Euler–Rayleigh sums for a confined well in three dimensions

(a) A particle in three dimensions is kept in r < 1, with ψ = 0 at r = 1. It has H = p² − λv, with ħ = 1 and v = 1. Enclose the coupling λ₁ above which it has a negative level. Also bound the next such coupling λ₂ with the same symmetry.
(b) Enclose the coupling λ₁ above which it has a negative level with angular momentum ℓ = 1. The rest is as in (a).
(c) Enclose the coupling λ₁ above which it has a negative level with angular momentum ℓ = 2. The rest is as in (a).

Bounds are rounded outwards (lower ones down, upper ones up). Gaps and percentages come from the rounded numbers as printed.

(a) The lowest state f is radial. Here ∇²f = f″ + 2f′/r, with weight r². The wall sets f(1) = 0. The regular solution of −∇²f = λvf is Σ(−λ)ᵏfₖ, with f₀ = 1, and each rⁿ in vfₖ puts rⁿ⁺²/((n + 2)(n + 3)) into fₖ₊₁. With cₖ = fₖ(1), Σ(−λ)ᵏcₖ is entire of order ½ and equals Π(1 − λ/λⱼ). Newton's identities give sₖ = Σλⱼ⁻ᵏ, and sₖ^(−1/k) < λ₁ < sₖ₋₁/sₖ.

Order 1:
  f₁ = r²/6
  c₁ = 1/6
  s₁ = c₁ = 1/6
so λ₁ ≥ 6.

Order 2:
  f₂ = r⁴/120
  c₂ = 1/120
  s₂ = c₁s₁ − 2c₂ = 1/36 − 1/60 = 1/90
so λ₁ ≥ 9.48 and λ₁ ≤ 15.

Order 3:
  f₃ = r⁶/5040
  c₃ = 1/5040
  s₃ = c₁s₂ − c₂s₁ + 3c₃ = 1/540 − 1/720 + 1/1680 = 1/945
so λ₁ ≥ 9.813 and λ₁ ≤ 10.5.

Order 4:
  f₄ = r⁸/362880
  c₄ = 1/362880
  s₄ = c₁s₃ − c₂s₂ + c₃s₁ − 4c₄ = 1/5670 − 1/10800 + 1/30240 − 1/90720 = 1/9450
so λ₁ ≥ 9.859 and λ₁ ≤ 10.

Order 5:
  f₅ = r¹⁰/39916800
  c₅ = 1/39916800
  s₅ = c₁s₄ − c₂s₃ + c₃s₂ − c₄s₁ + 5c₅ = 1/56700 − 1/113400 + 1/453600 − 1/2177280 + 1/7983360 = 1/93555
so λ₁ ≥ 9.8676 and λ₁ ≤ 9.9.

So 9.8676 ≤ λ₁ ≤ 9.9000, a gap of 0.33% of λ₁ itself. Numerically (uncertified) λ₁ ≈ 9.86960. On the same scale the lower bounds 6.0000, 9.4800, 9.8130, 9.8590 and 9.8676 miss it by 39%, 3.9%, 0.57%, 0.11% and 0.020%, and the upper bounds 15.0000, 10.5000, 10.0000 and 9.9000 by 52%, 6.4%, 1.3% and 0.31%.

Removing the first term from s₂, which works best, gives λ₂ ≥ (1/90 − 1/9.9²)^(−1/2) ≥ 33.1, against about 39.5 (uncertified).

(b) Writing ψ = rYf(r), with Y a spherical harmonic, makes f a radial function in 5 dimensions, with ∇²f = f″ + 4f′/r and weight r⁴. The regular solution of −∇²f = λvf is Σ(−λ)ᵏfₖ, with f₀ = 1, and each rⁿ in vfₖ puts rⁿ⁺²/((n + 2)(n + 5)) into fₖ₊₁.

Order 1:
  f₁ = r²/10
  c₁ = 1/10
  s₁ = c₁ = 1/10
so λ₁ ≥ 10.

Order 2:
  f₂ = r⁴/280
  c₂ = 1/280
  s₂ = c₁s₁ − 2c₂ = 1/100 − 1/140 = 1/350
so λ₁ ≥ 18.7 and λ₁ ≤ 35.

Order 3:
  f₃ = r⁶/15120
  c₃ = 1/15120
  s₃ = c₁s₂ − c₂s₁ + 3c₃ = 1/3500 − 1/2800 + 1/5040 = 1/7875
so λ₁ ≥ 19.89 and λ₁ ≤ 22.5.

Order 4:
  f₄ = r⁸/1330560
  c₄ = 1/1330560
  s₄ = c₁s₃ − c₂s₂ + c₃s₁ − 4c₄ = 1/78750 − 1/98000 + 1/151200 − 1/332640 = 37/6063750
so λ₁ ≥ 20.12 and λ₁ ≤ 20.811.

Order 5:
  f₅ = r¹⁰/172972800
  c₅ = 1/172972800
  s₅ = c₁s₄ − c₂s₃ + c₃s₂ − c₄s₁ + 5c₅ = 37/60637500 − 1/2205000 + 1/5292000 − 1/13305600 + 1/34594560 = 59/197071875
so λ₁ ≥ 20.172 and λ₁ ≤ 20.382.

So 20.172 ≤ λ₁ ≤ 20.382, a gap of 1.0% of λ₁ itself. Numerically (uncertified) λ₁ ≈ 20.1907. On the same scale the lower bounds 10.000, 18.700, 19.890, 20.120 and 20.172 miss it by 50%, 7.4%, 1.5%, 0.35% and 0.093%, and the upper bounds 35.000, 22.500, 20.811 and 20.382 by 73%, 11%, 3.1% and 0.95%.

Removing the first term from s₃, which works best, gives λ₂ ≥ (1/7875 − 1/20.382³)^(−1/3) ≥ 48.2, against about 59.7 (uncertified).

(c) Writing ψ = r²Yf(r), with Y a spherical harmonic, makes f a radial function in 7 dimensions, with ∇²f = f″ + 6f′/r and weight r⁶. The regular solution of −∇²f = λvf is Σ(−λ)ᵏfₖ, with f₀ = 1, and each rⁿ in vfₖ puts rⁿ⁺²/((n + 2)(n + 7)) into fₖ₊₁.

Order 1:
  f₁ = r²/14
  c₁ = 1/14
  s₁ = c₁ = 1/14
so λ₁ ≥ 14.

Order 2:
  f₂ = r⁴/504
  c₂ = 1/504
  s₂ = c₁s₁ − 2c₂ = 1/196 − 1/252 = 1/882
so λ₁ ≥ 29.6 and λ₁ ≤ 63.

Order 3:
  f₃ = r⁶/33264
  c₃ = 1/33264
  s₃ = c₁s₂ − c₂s₁ + 3c₃ = 1/12348 − 1/7056 + 1/11088 = 1/33957
so λ₁ ≥ 32.38 and λ₁ ≤ 38.5.

Order 4:
  f₄ = r⁸/3459456
  c₄ = 1/3459456
  s₄ = c₁s₃ − c₂s₂ + c₃s₁ − 4c₄ = 1/475398 − 1/444528 + 1/465696 − 1/864864 = 47/55621566
so λ₁ ≥ 32.98 and λ₁ ≤ 34.86.

Order 5:
  f₅ = r¹⁰/518918400
  c₅ = 1/518918400
  s₅ = c₁s₄ − c₂s₃ + c₃s₂ − c₄s₁ + 5c₅ = 47/778701924 − 1/17114328 + 1/29338848 − 1/48432384 + 1/103783680 = 73/2920132215
so λ₁ ≥ 33.144 and λ₁ ≤ 33.802.

So 33.144 ≤ λ₁ ≤ 33.802, a gap of 2.0% of λ₁ itself. Numerically (uncertified) λ₁ ≈ 33.2175. On the same scale the lower bounds 14.000, 29.600, 32.380, 32.980 and 33.144 miss it by 58%, 11%, 2.5%, 0.71% and 0.22%, and the upper bounds 63.000, 38.500, 34.860 and 33.802 by 90%, 16%, 4.9% and 1.8%.

Removing the first term from s₃, which works best, gives λ₂ ≥ (1/33957 − 1/33.802³)^(−1/3) ≥ 65.5, against about 82.7 (uncertified).